Error bounds on the quadrupole moment Θ_zz of isocyanogen

Isocyanogen, CNCN, is linear, in the order C–N–C′–N′ along z. It has C–N = 1.19 Å, N–C′ = 1.31 Å and C′–N′ = 1.16 Å. Ĥ is the Coulomb Hamiltonian of 8 electrons (18 more are frozen) in 9 orbitals: 8σ² 9σ² 2π⁴ of Hartree–Fock (RHF) in cc-pVDZ, and the span of their 5 most occupied MP2 natural virtuals. Its rounded integrals define a finite-basis problem, not the continuum one. Energies are in mEh, with totals counted from E(RHF) = −184.574 Eh. The Fock levels are 8σ −606 (92% on N′), 9σ −548 (94% on C), 2π −477 (45% on N′), 3π 181 (54% on C), 4π 409 (37% on C′) and 10σ 944. Percentages are uncertified weights of orbitals on atoms and, below, of vectors in excitations i → a of the RHF determinant (only the largest are listed).

ψ is the lowest of 1386 ¹A₁ states (in C₂v), and A is the quadrupole moment Θ_zz, ½Σq(3z² − r²) over all charges q, about the centre of nuclear charge (in ea₀²). Operators are projected on these states. Enclose ⟨A⟩ in ψ from the means E, a and standard deviations σ, Δ of Ĥ, A in trial states φ: the normalized Møller–Plesset wavefunctions through a given order. A sharp floor under the second level may be used. Bounds are rounded outwards. Widths are taken from the printed bounds; other table entries, intermediate steps and diagnostics use unrounded values.

As an exception, ratios quoted in the text come from the printed numbers. Bounds on sin θ are rounded up, and the worst-case cos θ down.

The one-electron matrix of A has the rounded eigenvalues −17.98, −15.05, −13.14 (×2), −11.16, −9.67 (×2), −1.94 (×2), and the nuclei and frozen electrons add 84.86. Filling the unrounded ones from either end with 4 pairs gives A₋ = −33.8 ≤ A ≤ A₊ = 38.4. Shell by shell, RHF gives 84.859 (nuclei and frozen electrons) − 2×14.839 (8σ) − 2×17.874 (9σ) − 4×6.464 (2π) ≈ −6.42. The determinant's Δ² = 4×4.93² (2π → 4π) + 2×1.08² (8σ → 10σ) + … ≈ 10.0², and its σ² = 414² is 22% 2π² → 4π², 18% 8σ 2π → 4π 10σ and 17% 2π² → 3π². The second ¹A₁ level (89% 2π → 3π), rounded down, is β = 250. A verified Cholesky factorization of Ĥ − β plus a rank-one term proves that only ψ lies below it (this step needs the whole matrix, and is not timed below).

Write ψ = φ cos θ + χ sin θ, with χ ⊥ φ. Any admixture of levels above β adds to the spread of φ's energy, so (Temple, Eckart) tan θ ≤ σ/(β − E), which for order 1 is 156.3/(250 + 92.5): at worst, sin θ = 0.4152 and cos θ = 0.9097. If B ⪰ 0 has mean b in φ, Cauchy–Schwarz gives ⟨B⟩ ≥ ⟨ψ|B|φ⟩²/b ≥ (b cos θ − Δ sin θ)²/b for a positive bracket (Weinhold). Here a = −6.37 and Δ = 8.704. For B = A + 33.8 the bracket is 27.43×0.9097 − 8.704×0.4152 = 21.34, so ⟨A⟩ ≥ −33.8 + 21.34²/27.43 ≈ −17.2. For B = 38.4 − A the bracket is 44.77×0.9097 − 8.704×0.4152 = 37.11, so ⟨A⟩ ≤ 38.4 − 37.11²/44.77 ≈ 7.7.

The same steps for each trial state, with the milliseconds taken to find it, give:
φ | dimension | ms | E | σ | a | Δ | sin θ ≤ | lower | upper
RHF | 1 | <0.1 | 0.0 | 414 | −6.42 | 10.0 | 0.857 | −32.7 | 33.7
order 1 | 68 | 3 | −92.5 | 156 | −6.37 | 8.70 | 0.416 | −17.2 | 7.7
order 2 | 726 | 5 | −102.7 | 56.3 | −6.64 | 8.76 | 0.158 | −10.0 | −2.8
order 3 | 1339 | 7 | −104.2 | 28.2 | −6.56 | 8.77 | 0.0795 | −8.2 | −4.8
order 4 | 1386 | 9 | −104.5 | 15.7 | −6.58 | 8.79 | 0.0444 | −7.5 | −5.7
order 6 | 1386 | 13 | −104.7 | 6.06 | −6.57 | 8.80 | 0.0171 | −6.88 | −6.25
order 8 | 1386 | 17 | −104.7 | 3.16 | −6.57 | 8.80 | 0.00891 | −6.73 | −6.40

Every interval contains the RHF value, −6.421, so the direction of the correlation shift is not decided. ⟨A⟩ is negative, as order 2 is the first to prove. The width at order 8 is 2.3 times 0.146, the distance from RHF's −6.421 to the uncertified true −6.567.

Diagonalization (uncertified) gives E₀ = −104.67 and ⟨A⟩ = −6.567, and locates the slack. For some of the trial states, the table compares the bound on sin θ that an exact E₀ would allow with the true value, and then shows what the error χ is made of and how much it changes ⟨A⟩:
φ | E − E₀ | Eckart's √((E − E₀)/(β − E₀)) | true sin θ | χ | unsigned cosine of χ and (A − a)φ | linear term, sin 2θ ⟨χ, Aφ⟩ | ⟨A⟩ − a
order 1 | 12 | 0.19 | 0.098 | 58% doubles | 0.16 | −0.27 | −0.20
order 2 | 2.0 | 0.076 | 0.043 | 65% doubles | 0.076 | 0.057 | 0.070
order 3 | 0.46 | 0.037 | 0.020 | 56% doubles | 0.024 | −0.0086 | −0.0058
order 4 | 0.12 | 0.019 | 0.0099 | 51% doubles | 0.072 | 0.012 | 0.013
order 6 | 0.012 | 0.0058 | 0.0025 | 35% doubles | 0.055 | 0.0025 | 0.0025

At order 2, the bound on sin θ is 3.7 times the truth: it allows for an error only 355 above E₀, while the root-mean-square excitation is 1310. For order 2, (A − a)φ is 89% singles and χ mainly doubles, and taking the two as parallel overstates the linear term 13-fold.

With order 8's sin θ ≤ 0.00891, other observables are bounded too:
observable | range | RHF | a | Δ | lower | upper
occupation of 3π, the number of electrons in that shell | [0, 4] | 0 | 0.083 | 0.378 | 0.076 | 0.091
spatial extent, Σr² over the 8 active electrons, about the centre of nuclear charge (in a₀²) | [67.8, 139.9] | 113.91 | 114.06 | 8.95 | 113.89 | 114.22

Varying C–N, with new orbitals, order 8 gives:
C–N | β − E | σ | sin θ ≤ | range | a | Δ | lower | upper
1.00 Å | 409 | 0.537 | 0.00132 | [−33.9, 32.3] | −8.016 | 7.93 | −8.037 | −7.994
1.19 Å | 355 | 3.16 | 0.00891 | [−33.8, 38.4] | −6.57 | 8.80 | −6.73 | −6.40
1.30 Å | 291 | 8.72 | 0.0300 | [−33.7, 42] | −5.7 | 9.28 | −6.3 | −5.0

So ⟨A⟩ rises at each step from 1.00 Å to 1.30 Å.